Tangent bounds for a 3D quantum dot with 9 electrons (5 up, 4 down) at coupling 1/2

In the 3D continuum and in oscillator units, 9 electrons (5 up, 4 down) have H = Σ (pᵢ² + rᵢ²)/2 + Σ 1/(2rᵢⱼ), with 36 pairs. Bound the lowest energy E.

Final and intermediate bounds are rounded outwards (lower ones down, upper ones up), with their coefficients rounded in the safe direction. Gaps come from the printed bounds.

1. No repulsion. The shells hold 1, 3, 1 up and 1, 3 down, with eight quanta in all, so E ≥ 8 + 27/2 = 21.5.

2. One tangent. 1/r is convex in r², so 1/r ≥ 3/(2d) − r²/(2d³) for any d > 0, which leaves a solvable oscillator. The sum of rᵢⱼ² is the particle number times the sum of squared distances from the centre of mass, so only the relative modes soften, to a frequency Ω. Here Ω² = 1 − 4.5/d³ and the constant is 27/d. Filling shells, the relative modes give at least 20Ω. At and near the optimized d:
d = 2.2: Ω = √(1 − 4.5/2.2³) ≥ 0.7598 and E ≥ 3/2 + 20·0.7598 + 27/2.2 ≥ 28.968
d = 2.45: Ω = √(1 − 4.5/2.45³) ≥ 0.8330 and E ≥ 3/2 + 20·0.8330 + 27/2.45 ≥ 29.180
d = 3.1: Ω = √(1 − 4.5/3.1³) ≥ 0.9213 and E ≥ 3/2 + 20·0.9213 + 27/3.1 ≥ 28.635

3. Onsager's smearing. Smear each electron over a ball of radius 0.48R, which can only lower the repulsion, and add an opposite ball of charge 9 and radius R at their centre of mass. The field's energy is positive, a ball's own is 0.6Q²/radius, and the big one's potential at a distance s is at least 9(3R² − s²)/(2R³). So Σ 1/rᵢⱼ ≥ C/R − Σ rᵢⱼ²/(2R³), with C = 1.5·9² − 0.3·9²·0.48² − 0.6·9² − 0.6·9/0.48 ≥ 56.05, where step 2 had 54.
R = 2.4: Ω = √(1 − 4.5/2.4³) ≥ 0.8212 and E ≥ 3/2 + 20·0.8212 + 28.025/2.4 ≥ 29.601

4. A determinant. Fill the unit oscillator's orbitals, labelled by Cartesian quanta: (0,0,0) (1,0,0) (0,1,0) (0,0,1) (1,1,0) for spin up; (0,0,0) (1,0,0) (0,1,0) (0,0,1) for spin down. The pair distribution follows from the form factors ⟨a|e^(ik·r)|b⟩, quoted without e^(−x/2), where x = k²/2. Each mode contributes the Laguerre polynomial Lₙ(y) on the diagonal, and the squared modulus (m!/n!)y^(n−m)[Lₘ^(n−m)(y)]² between m < n quanta, with y half the square of that component of k. The squared form factors between different orbitals average to x/3 for (0,0,0)(1,0,0), (0,0,0)(0,1,0), (0,0,0)(0,0,1); x²/15 for (0,0,0)(1,1,0), (1,0,0)(0,1,0), (1,0,0)(0,0,1), (0,1,0)(0,0,1); x/3 − 2x²/15 + x³/35 for (1,0,0)(1,1,0), (0,1,0)(1,1,0); x³/105 for (0,0,1)(1,1,0).
Averaged over directions, the square of the diagonal form factors' sum is 81 − 48x + 8.4x² − 8x³/21 + x⁴/105.
Exchange removes the sum of all squared moduli, 5 + 19x²/15 + 2x³/105 + x⁴/105 (spin up) and 4 + x² (spin down).
Halving the rest, Σ⟨e^(ik·rᵢⱼ)⟩ = (36 − 24x + 46x²/15 − x³/5)e^(−x). By Fourier transformation, xʲe^(−x) adds to ⟨rˢ⟩ the Gaussian's value times (−s/2)(1 − s/2)…(j − 1 − s/2).
In Σ⟨1/rᵢⱼ⟩ the powers of x count as 1, 1/2, 3/4, 15/8 times √(2/π), which gives (36 − 12 + 2.3 − 3/8)·√(2/π) ≤ 20.686.
No particle can lose a quantum, so the centre of mass is in its ground state, and the relative motion has the oscillator energy 8 + 12 = 20, half of it kinetic.

5. The upper bound. Stretching only the relative coordinates by t gives ⟨H⟩ ≤ 3/2 + 10/t² + 10t² + 10.343/t. At t = 1.12, E ≤ 31.251.

Result: 29.601 ≤ E ≤ 31.251. Relative to the trial energy's rise above step 1, 9.751, the gaps are 21.2% (one tangent) and 16.9% (Onsager). The trial state's pairs have an rms distance of 1.12·√(9·20/36) ≈ 2.50 and a mean 1/r of 0.513, where step 2's tangent at d = 2.45 credits them with 0.400.

The smearing and the same determinant at other couplings, with gaps relative to the upper bound's rise above 43/2:
Coupling 0.1: 23.1847 ≤ 3/2 + 20·√(1 − 0.9/2.24³) + 5.605/2.24 ≤ E ≤ 3/2 + 10(1.026² + 1/1.026²) + 2.0686/1.026 ≤ 23.5426, a gap of 17.5%
Coupling 0.3: 26.454 ≤ 3/2 + 20·√(1 − 2.7/2.33³) + 16.815/2.33 ≤ E ≤ 3/2 + 10(1.07² + 1/1.07²) + 6.2058/1.07 ≤ 27.484, a gap of 17.2%
Coupling 0.75: 33.388 ≤ 3/2 + 20·√(1 − 6.75/2.5³) + 42.0375/2.5 ≤ E ≤ 3/2 + 10(1.18² + 1/1.18²) + 15.5145/1.18 ≤ 35.754, a gap of 16.6%
Coupling 1.25: 40.540 ≤ 3/2 + 20·√(1 − 11.25/2.7³) + 70.0625/2.7 ≤ E ≤ 3/2 + 10(1.28² + 1/1.28²) + 25.8575/1.28 ≤ 44.189, a gap of 16.1%
Coupling 2.5: 56.59 ≤ 3/2 + 20·√(1 − 22.5/3.1³) + 140.125/3.1 ≤ E ≤ 3/2 + 10(1.5² + 1/1.5²) + 51.715/1.5 ≤ 62.93, a gap of 15.3%

Second case. 9 electrons (5 up, 4 down) have H = Σ (pᵢ² + rᵢ²)/2 + Σ 4/rᵢⱼ, with 36 pairs.

1. No repulsion. As in the last case.

2. One tangent. Here Ω² = 1 − 36/d³ and the constant is 216/d. Filling shells, the relative modes give at least 20Ω. At and near the optimized d:
d = 3.5: Ω = √(1 − 36/3.5³) ≥ 0.4004 and E ≥ 3/2 + 20·0.4004 + 216/3.5 ≥ 71.22
d = 4.4: Ω = √(1 − 36/4.4³) ≥ 0.7598 and E ≥ 3/2 + 20·0.7598 + 216/4.4 ≥ 65.78

3. Onsager's smearing. Smear each electron over a ball of radius 0.48R, which can only lower the repulsion, and add an opposite ball of charge 9 and radius R at their centre of mass. The field's energy is positive, a ball's own is 0.6Q²/radius, and the big one's potential at a distance s is at least 9(3R² − s²)/(2R³). So Σ 1/rᵢⱼ ≥ C/R − Σ rᵢⱼ²/(2R³), with C = 1.5·9² − 0.3·9²·0.48² − 0.6·9² − 0.6·9/0.48 ≥ 56.05, where step 2 had 54.
R = 3.5: Ω = √(1 − 36/3.5³) ≥ 0.4004 and E ≥ 3/2 + 20·0.4004 + 224.2/3.5 ≥ 73.56

4. A determinant. As in the last case.

5. The upper bound. Stretching only the relative coordinates by t gives ⟨H⟩ ≤ 3/2 + 10/t² + 10t² + 82.744/t. At t = 1.68, E ≤ 82.52.

Result: 73.56 ≤ E ≤ 82.52. Relative to the trial energy's rise above step 1, 61.02, the gaps are 18.5% (one tangent) and 14.7% (Onsager). The trial state's pairs have an rms distance of 1.68·√(9·20/36) ≈ 3.76 and a mean 1/r of 0.342, where step 2's tangent at d = 3.5 credits them with 0.264.

The smearing and the same determinant at other couplings, with gaps relative to the upper bound's rise above 43/2:
Coupling 0.8: 34.128 ≤ 3/2 + 20·√(1 − 7.2/2.54³) + 44.84/2.54 ≤ E ≤ 3/2 + 10(1.19² + 1/1.19²) + 16.5488/1.19 ≤ 36.630, a gap of 16.5%
Coupling 2.4: 55.380 ≤ 3/2 + 20·√(1 − 21.6/3.1³) + 134.52/3.1 ≤ E ≤ 3/2 + 10(1.47² + 1/1.47²) + 49.6464/1.47 ≤ 61.510, a gap of 15.3%
Coupling 6: 93.71 ≤ 3/2 + 20·√(1 − 54/3.9³) + 336.3/3.9 ≤ E ≤ 3/2 + 10(1.9² + 1/1.9²) + 124.116/1.9 ≤ 105.70, a gap of 14.2%
Coupling 10: 128.92 ≤ 3/2 + 20·√(1 − 90/4.56³) + 560.5/4.56 ≤ E ≤ 3/2 + 10(2.2² + 1/2.2²) + 206.86/2.2 ≤ 146.00, a gap of 13.7%
Coupling 20: 201.51 ≤ 3/2 + 20·√(1 − 180/5.7³) + 1121/5.7 ≤ E ≤ 3/2 + 10(2.8² + 1/2.8²) + 413.72/2.8 ≤ 228.94, a gap of 13.2%